Two-electron density-matrix bounds for HPCHPH, (7e, 5o)

The model geometry is planar C2v, with these bond lengths in Å: each C–P 1.73; P1–H1, P2–H3 1.43; C–H2 1.09. Angles: P2–C–P1 133°, H1–P1–C 97°. Dihedral: P2–C–P1–H1 0°. H is the Coulomb Hamiltonian of 7 electrons in the 5 natural orbitals of a ²A₂ CASSCF/cc-pVDZ solution, with 16 inner orbitals (8 a₁, 1 a₂, 1 b₁, 6 b₂) kept full. This finite model is defined by its integrals in double precision, and its lower bounds say nothing about the continuum.

Orbitals (C2v labels; main atomic weights):
1 (b₂): nonbonding; P 3s 66%, P 3p 29%
2 (a₁): nonbonding; P 3p 38%, P 3s 36%
3 (b₁): π(C–P); P 3p 50%, C 2p 49%
4 (a₂): nonbonding π; P 3p 100%
5 (b₁): π*(C–P); P 3p 50%, C 2p 49%

The determinant Φ with occupations |22210⟩ and unpaired spins up lies at −721.0237 hartree. E is H's lowest doublet eigenvalue, in millihartree (mEh) from there, and −E will be called the correlation energy. How closely does each positivity condition bound E, and what does it forbid?

Energy bounds are rounded outwards (lower ones down, upper ones up). The gaps and percentages that follow come from the printed numbers, and are rounded up where marked ≤ and down where marked ≥.

⟨H⟩ is linear in the one- and two-electron density matrices (the moments), so its minimum under conditions that every state obeys is a lower bound, here certified in interval arithmetic. The minimizing moments are called the optimum. With annihilators a, occupations n = a†a and their total N, ⟨B†B⟩ ≥ 0 for any linear combination B of monomials aa (D), a†a† (Q) or a†a (G). For aaa (T1) or a†aa (T2), the three-electron terms cancel in ⟨B†B + BB†⟩ ≥ 0. With S_z = S = 1/2, the sum rules are ⟨X(N↑ − 4)⟩ = ⟨X(N↓ − 3)⟩ = ⟨XS₊⟩ = 0 for X = 1 or a†a. They fix 6 ↑↑, 12 ↑↓ and 3 ↓↓ electron pairs, and 0, 2 and 1 hole pairs. The 141 distinct moments fill blocks of these sizes.
operators | A₁ | A₂ | B₁ | B₂
D, Q, ΔS_z = 0 | 7 | 6 | 6 | 6
D, Q, ΔS_z = ±1 | 1 | 3 | 3 | 3
G, ΔS_z = 0 | 14 | 12 | 12 | 12
G, ΔS_z = ±1 | 7 | 6 | 6 | 6
T1, ΔS_z = ±1/2 | 13 | 13 | 11 | 13
T1, ΔS_z = ±3/2 | 3 | 3 | 1 | 3
T2, ΔS_z = ±1/2 | 44 | 44 | 43 | 44
T2, ΔS_z = ±3/2 | 13 | 13 | 11 | 13

H couples Φ by V = 81 mEh to a function with occupations |22111⟩ that lies Δ = 317 above it, so those two alone reach about Δ/2 − √(V² + Δ²/4) = −19. Full CI (10 ²A₂ functions) gives a state Ψ with the leading weights |22210⟩ 0.903, |22111⟩ 0.064, |22012⟩ 0.030, |11221⟩ 0.0014, |20212⟩ 0.0012, |02212⟩ 0.00035 and occupations 1.998, 1.996, 1.876, 1.001, 0.129. Ψ proves E ≤ −40.5378 and is numerically exact, so a lower bound's gap to that is its own slack. Among cheaper upper bounds, CISD (8 functions) gives −40.447, with excitations counted by orbital occupations.

In the ladder, Pauli caps each spin orbital at one electron. An eigenvalue is the least value of a condition's mean square over B with coefficients of norm 1, and the last column has those below −10⁻⁵ of the next two conditions, at each optimum.
conditions | E ≥ | gap | gap over −E | seconds | eigenvalues
D | −2577 | 2536.4622 | 6257% | 0.06 | Q −2.5, G −8.8
D+Pauli | −1753 | 1712.4622 | 4224% | 0.07 | Q −1.0, G −4.6
DQ | −41.956 | 1.4182 | 3.5% | 0.09 | G −0.0082, T1 −0.0075
DG | −44.31 | 3.7722 | 9.3% | 0.1 | Q −0.022, T1 −0.017
DQG | −40.5445 | 0.0067 | 0.017% | 0.1 | T1 −0.00001, T2 −0.00021
DQG+T1 | −40.5430 | 0.0052 | 0.013% | 0.2 | T2 −0.00017
DQG+T2 | −40.5379 | 0.0001 | ≤ 0.00025% | 0.6 | –
DQG+T1+T2 | −40.5379 | 0.0001 | ≤ 0.00025% | 0.7 | –

D alone lets orbital 2 [nonbonding] hold 3.49 electrons, and Pauli closes 32% of the D gap.

The D+Pauli optimum violates Q, for example on orbitals 1 [nonbonding] and 4 [nonbonding π]. For B = a†₁↓a†₄↑, B†B = (1−n₁↓)(1−n₄↑) = 1 − n₁↓ − n₄↑ + n₁↓n₄↑ has the rounded mean 0.000 in Ψ, but −0.969 in that optimum. In all, Q closes 99.9% of the D+Pauli gap. Imposing this inequality alone gives E ≥ −1749, or 0.2% of the gain from Q. All of Q on these 2 orbitals gives E ≥ −1734, or 1.1% of that gain.

The DQ optimum violates G, for example on orbitals 3 [π(C–P)] and 5 [π*(C–P)]. Take B₁ = a†₅↑a₃↓ and B₂ = a†₅↑a₅↓.
rounded mean of | Ψ | DQ
B₁†B₁ = n₃↓(1−n₅↑) = n₃↓ − n₃↓n₅↑ | 0.9032 | 0.9026
B₂†B₂ = (1−n₅↑)n₅↓ = n₅↓ − n₅↑n₅↓ | 0.0106 | 0.0076
B₁†B₂ = (1 − n₅↑)a†₃↓a₅↓ | 0.0978 | 0.0995
In the last column the cross term's size exceeds the Cauchy–Schwarz limit √(0.9026×0.0076) = 0.0828. For B = B₁ − 7B₂, ⟨B†B⟩ = 0.9026 + 49×0.0076 − 14×0.0995 = −0.1180, against 0.0534 in Ψ. In all, G closes 99.5% of the DQ gap. Imposing this 2×2 block alone gives E ≥ −41.476, or 34% of the gain from G. All of G on these 2 orbitals gives E ≥ −41.474, or 34% of that gain.

The DG optimum violates Q, for example on orbitals 1, 2 [nonbonding], 3 [π(C–P)], 4 [nonbonding π] and 5 [π*(C–P)]. Take B₁ = a†₄↓a†₅↑, B₂ = a†₃↓a†₄↑ and B₃ = a†₁↓a†₂↑.
rounded mean of | Ψ | DG
B₁†B₁ = (1−n₄↓)(1−n₅↑) = 1 − n₄↓ − n₅↑ + n₄↓n₅↑ | 0.914 | 0.905
B₂†B₂ = (1−n₃↓)(1−n₄↑) = 1 − n₃↓ − n₄↑ + n₃↓n₄↑ | 0.043 | 0.044
B₃†B₃ = (1−n₁↓)(1−n₂↑) = 1 − n₁↓ − n₂↑ + n₁↓n₂↑ | 0.001 | 0.002
B₁†B₂ = a₅↑a₄↓a†₃↓a†₄↑ = a†₃↓a†₄↑a₅↑a₄↓ | 0.196 | 0.197
B₁†B₃ = a₅↑a₄↓a†₁↓a†₂↑ = a†₁↓a†₂↑a₅↑a₄↓ | 0.028 | 0.050
B₂†B₃ = a₄↑a₃↓a†₁↓a†₂↑ = a†₁↓a†₂↑a₄↑a₃↓ | 0.006 | −0.006
For B = B₁ − 3B₂ − 3B₃, the last column gives ⟨B†B⟩ = 0.905 + 9×0.044 + 9×0.002 − 6×0.197 − 6×0.050 − 18×0.006 = −0.271, against 0.074 in Ψ. In all, Q closes 99.8% of the DG gap. Imposing this 3×3 block alone gives E ≥ −43.96, or 9.3% of the gain from Q.

T1 closes 22% of the DQG gap. Its eigenvalue −0.00001 at that optimum belongs to B = 0.62 a₅↓a₄↑a₃↓ − 0.52 a₅↑a₄↓a₃↓ − 0.47 a₄↓a₃↓a₃↑ − 0.27 a₅↓a₅↑a₄↓ + 0.17 a₅↓a₄↓a₃↑ + …

The DQG optimum violates T2, for example on orbitals 1, 2 [nonbonding], 3 [π(C–P)], 4 [nonbonding π] and 5 [π*(C–P)]. Take B₁ = a†₂↑a₅↓a₄↓, B₂ = a†₂↑a₄↓a₃↓, B₃ = a†₃↑a₄↓a₂↓ and B₄ = a†₂↑a₂↓a₁↓ (braces are anticommutators).
rounded mean of | Ψ | DQG
{B₁†, B₁} = (1−n₂↑)n₄↓n₅↓ + n₂↑(1−n₄↓)(1−n₅↓) = n₂↑ − n₂↑n₄↓ − n₂↑n₅↓ + n₄↓n₅↓ | 0.91384 | 0.91383
{B₂†, B₂} = (1−n₂↑)n₃↓n₄↓ + n₂↑(1−n₃↓)(1−n₄↓) | 0.04153 | 0.04153
{B₃†, B₃} = n₂↓(1−n₃↑)n₄↓ + (1−n₂↓)n₃↑(1−n₄↓) | 0.00118 | 0.00117
{B₄†, B₄} = n₁↓(1−n₂↑)n₂↓ + (1−n₁↓)n₂↑(1−n₂↓) | 0.00005 | 0.00008
{B₁†, B₂} = −[(1−n₂↑)n₄↓ − n₂↑(1−n₄↓)]a†₅↓a₃↓ = (n₂↑ − n₄↓)a†₅↓a₃↓ | 0.11557 | 0.11559
{B₁†, B₃} = [n₄↓ + (1−n₄↓)]a†₃↑a†₅↓a₂↓a₂↑ = a†₃↑a†₅↓a₂↓a₂↑ | −0.00354 | −0.00355
{B₁†, B₄} = [(1−n₂↑) + n₂↑]a†₄↓a†₅↓a₂↓a₁↓ = a†₄↓a†₅↓a₂↓a₁↓ | 0.00685 | 0.00775
{B₂†, B₃} = −[n₄↓ + (1−n₄↓)]a†₃↑a†₃↓a₂↓a₂↑ = −a†₃↑a†₃↓a₂↓a₂↑ | −0.00595 | −0.00596
{B₂†, B₄} = [(1−n₂↑) + n₂↑]a†₃↓a†₄↓a₂↓a₁↓ = a†₃↓a†₄↓a₂↓a₁↓ | 0.00080 | 0.00033
{B₃†, B₄} = −[n₂↓ + (1−n₂↓)]a†₂↑a†₄↓a₃↑a₁↓ = −a†₂↑a†₄↓a₃↑a₁↓ | −0.00001 | −0.00002
For B = B₁ − 5B₂ − 22B₃ − 26B₄, the last column gives ⟨B†B + BB†⟩ = 0.91383 + 25×0.04153 + 484×0.00117 + 676×0.00008 − 10×0.11559 + 44×0.00355 − 52×0.00775 − 220×0.00596 + 260×0.00033 − 1144×0.00002 = −0.07854, against 0.08843 in Ψ. In all, T2 closes 99% of the DQG gap. Imposing this 4×4 block alone gives E ≥ −40.5418, or 41% of the gain from T2.

T2 closes 98% of the DQG+T1 gap. Its eigenvalue −0.00017 at that optimum belongs to B = 0.53 a†₃↑a₄↓a₂↑ + 0.37 n₄↓a₁↓ + 0.30 a†₃↑a₅↓a₁↑ + 0.28 n₃↓a₁↓ − 0.27 n₃↑a₁↓ + …

The optima's moments, here and above, are uncertified. In this selection, n with no arrow counts both spins, and S is an orbital's spin.
rounded mean of | Ψ | DQG+T1+T2 | DQG+T1 | DQG | DQ
n₁ | 1.998 | 1.998 | 1.998 | 1.998 | 1.996
n₂ | 1.996 | 1.996 | 1.996 | 1.996 | 1.994
n₃ | 1.876 | 1.876 | 1.876 | 1.876 | 1.875
n₄ | 1.001 | 1.001 | 1.001 | 1.001 | 1.009
n₅ | 0.129 | 0.129 | 0.129 | 0.129 | 0.127
a†₅↑a†₅↓a₃↓a₃↑ | −0.165 | −0.165 | −0.165 | −0.165 | −0.165
a†₅↑a†₅↓a₂↓a₂↑ | −0.033 | −0.033 | −0.033 | −0.033 | −0.049
a†₅↑a†₅↓a₁↓a₁↑ | −0.018 | −0.018 | −0.018 | −0.018 | −0.020
S₃·S₄ | −0.032 | −0.032 | −0.032 | −0.032 | −0.033
S₄·S₅ | −0.032 | −0.032 | −0.032 | −0.032 | −0.029

So −40.5379 ≤ E ≤ −40.5378. CISD provably holds at least 40.447/40.5445 ≥ 99.7% of the correlation energy by DQG, and 40.447/40.5379 ≥ 99.7% by DQG+T1+T2.